Choosing moments to bound the energy of an open chain of 7 sites in the attractive Hubbard model

The seven sites have one orbital each, and the six bonds are 1–2–…–7. The Hamiltonian is H = −t Σ hᵢⱼ + U Σ nᵢ↑nᵢ↓, where hᵢⱼ = Σσ (c†ᵢσ cⱼσ + h.c.) hops along a bond. Here t = 1 and U = −4, so energies are in units of t.

E₀ is the lowest energy of this finite lattice model with seven electrons. Which of 10 families of constraints raise a lower bound on it most cheaply?

Bounds are rounded outwards (lower ones down, upper ones up), and in the table of candidates, shares between 1.5% and 2% are rounded down. Unless stated otherwise, gaps and percentages come from the printed numbers.

The one-electron levels are ±1.848, ±1.414, ±0.765 and 0, so seven free electrons leave an open shell, with one in the orbital at 0, at a total of −8.05. With the interaction, the best determinant found gives E₀ ≤ −15.6607, and a Lanczos vector of spin 1/2 over 1225 determinants gives E₀ ≤ −16.7059. Their difference, 1.0452, serves as the correlation energy.

A ground state chosen with total Sᶻ = ½ makes the matrix ⟨A†B⟩ positive semidefinite for A, B in any list of operators, and has ⟨A†(Σnᵢ − 7)⟩ = ⟨A†(Sᶻ − ½)⟩ = 0, so the least ⟨H⟩ under these conditions is a lower bound. The first list has 1, cᵢσ, nᵢ, nᵢ↑nᵢ↓, cᵢ↑cᵢ↓, the spins Sᵢ and their adjoints. Operators that lead to an impossible sector are set to annihilate the state. Averaging over particle–hole conjugation and the symmetry (1↔7, 2↔6, 3↔5) leaves 101 unknown moments, and the bound is −20.0547, which up to rounding is the free value plus U for three pairs. No state has the optimal moments found. They make site 2 empty, single and double with probabilities p₀ = 0.4999, p₁ = 0.0002 and p₂ = 0.4999, for which Cauchy–Schwarz limits √(⟨h₁₂⟩² + ⟨h₂₃⟩²) to √(8p₁)(√p₀ + √p₂) = 0.06, yet they have √(1.631² + 1.090²) = 1.96.

At site 2 the equations of motion are
  [c₂↑, H] = −c₁↑ − c₃↑ − 4n₂↓c₂↑,
  [n₂↓c₂↑, H] = −4n₂↓c₂↑ − (n₂↓c₁↑ − S⁻₂c₁↓ + c†₁↓c₂↑c₂↓) − (n₂↓c₃↑ − S⁻₂c₃↓ + c†₃↓c₂↑c₂↓).
They suggest some of these 10 candidates, each taken together with adjoints, spin-rotated images and i ↔ j:
- Hubbard operators: nᵢ↓cᵢ↑ on the 7 sites
- bond hops: c†ᵢσ cⱼσ′ on the 6 bonds
- spin-dressed electrons: Sᶻᵢcⱼ↑ + S⁻ᵢcⱼ↓ on the 6 bonds
- pair-dressed holes: c†ⱼ↓cᵢ↑cᵢ↓ on the 6 bonds
- assisted hops: Σσ (nᵢ,−σ − ½)c†ᵢσ cⱼσ on the 6 bonds
- distant charge dressings: nᵢcₖ↑ on the 5 pairs i, k two bonds apart
- distant pairs: cᵢσ cₖσ′ on the 5 pairs i, k two bonds apart
- three-site density matrices: ρ ⪰ 0 on the 5 connected triples
- four-site density matrices: ρ ⪰ 0 on the 4 connected sets of four
- stationarity conditions: ⟨[H, A†B]⟩ = 0, true of any eigenstate, for A and B of the form cᵢ↑ or nᵢ↓cᵢ↑

Each round tries every candidate left. The table gives the share of the remaining gap that it closes, and in brackets the moments that it adds. Of those that close at least 2% and a third of the round's largest share, the best per added moment is kept. A row ends when its family is kept. We stop after six rounds. Figures for sets whose bounds aren't printed use unrounded values.

candidate | round 1 | round 2 | round 3 | round 4 | round 5 | round 6
Hubbard operators | 79% (33)
bond hops | 82% (114) | 30% (108) | 16% (102) | 4% (76) | 1% (76) | 0% (48)
spin-dressed electrons | 55% (75) | 19% (96) | 17% (143) | 26% (102)
pair-dressed holes | 0% (65) | 36% (89)
assisted hops | 53% (100) | 10% (91) | 4% (88) | 0% (64) | 0% (64) | 0% (40)
distant charge dressings | 0% (54) | 22% (71) | 18% (108) | 8% (93) | 7% (125) | 9% (85)
distant pairs | 0% (36) | 0% (31) | 0.1% (24) | 0% (24) | 0% (24) | 0% (18)
three-site density matrices | 88% (242) | 74% (225) | 72% (198)
four-site density matrices | 98% (2402) | 94% (2379) | 92% (2328) | 73% (2130) | 71% (2090)
stationarity conditions | 0% (39) | 1% (27) | 1.7% (27) | 12% (20) | 11% (20) | 17% (13)

round | added | moments | largest block | seconds for the kept set | E₀ ≥ | gap/correlation energy
1 | Hubbard operators | 134 | 8 | 0.03 | −17.4094 | 67%
2 | pair-dressed holes | 223 | 14 | 0.07 | −17.1547 | 43%
3 | three-site density matrices | 421 | 14 | 0.3 | −16.8336 | 12%
4 | spin-dressed electrons | 523 | 20 | 0.4 | −16.8009 | 9.1%
5 | four-site density matrices | 2613 | 36 | 24 | −16.7337 | 2.7%
6 | stationarity conditions | 2626 | 36 | 23 | −16.7291 | 2.2%

The pair-dressed holes work together with the Hubbard operators: they raise the bound by under 0.001 in round 1, but by 0.2547 in round 2. Once the Hubbard operators are in, the gain from four-site density matrices falls from 3.296 to 0.665. Leaving one family out of the final set multiplies its gap by 1.40 (Hubbard operators), 1.20 (pair-dressed holes), 1.00 (three-site density matrices), 1.24 (spin-dressed electrons), 3.7 (four-site density matrices) and 1.20 (stationarity conditions).

Here are some uncertified moments of the optima found, beside the symmetry-averaged trial state's. Spin correlations are left out where the energy needn't fix them yet.

moment | round 1 | round 2 | round 6 | trial state
⟨n₁↑n₁↓⟩ | 0.417 | 0.410 | 0.397 | 0.396
⟨n₂↑n₂↓⟩ | 0.357 | 0.358 | 0.364 | 0.364
⟨n₃↑n₃↓⟩ | 0.380 | 0.359 | 0.334 | 0.333
⟨n₄↑n₄↓⟩ | 0.375 | 0.367 | 0.341 | 0.343
⟨h₁₂⟩ | 1.264 | 1.200 | 1.251 | 1.267
⟨h₂₃⟩ | 1.004 | 1.068 | 0.923 | 0.912
⟨h₃₄⟩ | 1.069 | 1.063 | 1.126 | 1.115
⟨S₁·S₂⟩ | – | – | −0.082 | −0.083
⟨S₂·S₃⟩ | – | – | −0.046 | −0.045
⟨S₃·S₄⟩ | – | – | −0.061 | −0.060

The mean occupations per one-electron orbital, each rounded on its own, are:

level | round 1 | round 2 | round 6 | trial state
−1.848 | 1.918 | 1.908 | 1.850 | 1.855
−1.414 | 1.842 | 1.846 | 1.826 | 1.813
−0.765 | 1.589 | 1.596 | 1.734 | 1.737
0.000 | 1.000 | 1.000 | 1.000 | 1.000
0.765 | 0.411 | 0.404 | 0.266 | 0.263
1.414 | 0.158 | 0.154 | 0.174 | 0.187
1.848 | 0.082 | 0.092 | 0.150 | 0.145

With the multipliers checked in interval arithmetic, the families kept give −16.7291 ≤ E₀ ≤ −16.7059. For other values of U, here is the bracket with the first list and Hubbard operators, and the share of it that one more family closes. Families that would need 1800 moments or more in the original model are left out.

U | −8 | −2 | 1 | 2 | 4 | 8 | 16
E₀ ≤ | −27.518 | −11.956 | −6.512 | −5.267 | −3.583 | −2.048 | −1.067
E₀ ≥ | −28.603 | −12.271 | −6.601 | −5.518 | −4.035 | −2.482 | −1.339
bond hops | 23% | 31% | 17% | 26% | 21% | 10% | 5%
spin-dressed electrons | 28% | 25% | 58% | 61% | 60% | 58% | 58%
pair-dressed holes | 40% | 35% | 25% | 19% | 13% | 8% | 5%
assisted hops | 29% | 1% | 0% | 0% | 0% | <0.1% | 0%
distant charge dressings | 20% | 27% | 20% | 12% | 5% | 1% | 0.1%
distant pairs | 0% | 0% | 0% | 0% | 0% | 0% | 0%
three-site density matrices | 83% | 66% | 32% | 39% | 48% | 64% | 78%
stationarity conditions | 1% | 1% | 0.2% | 0.3% | 0.4% | 0.2% | 1%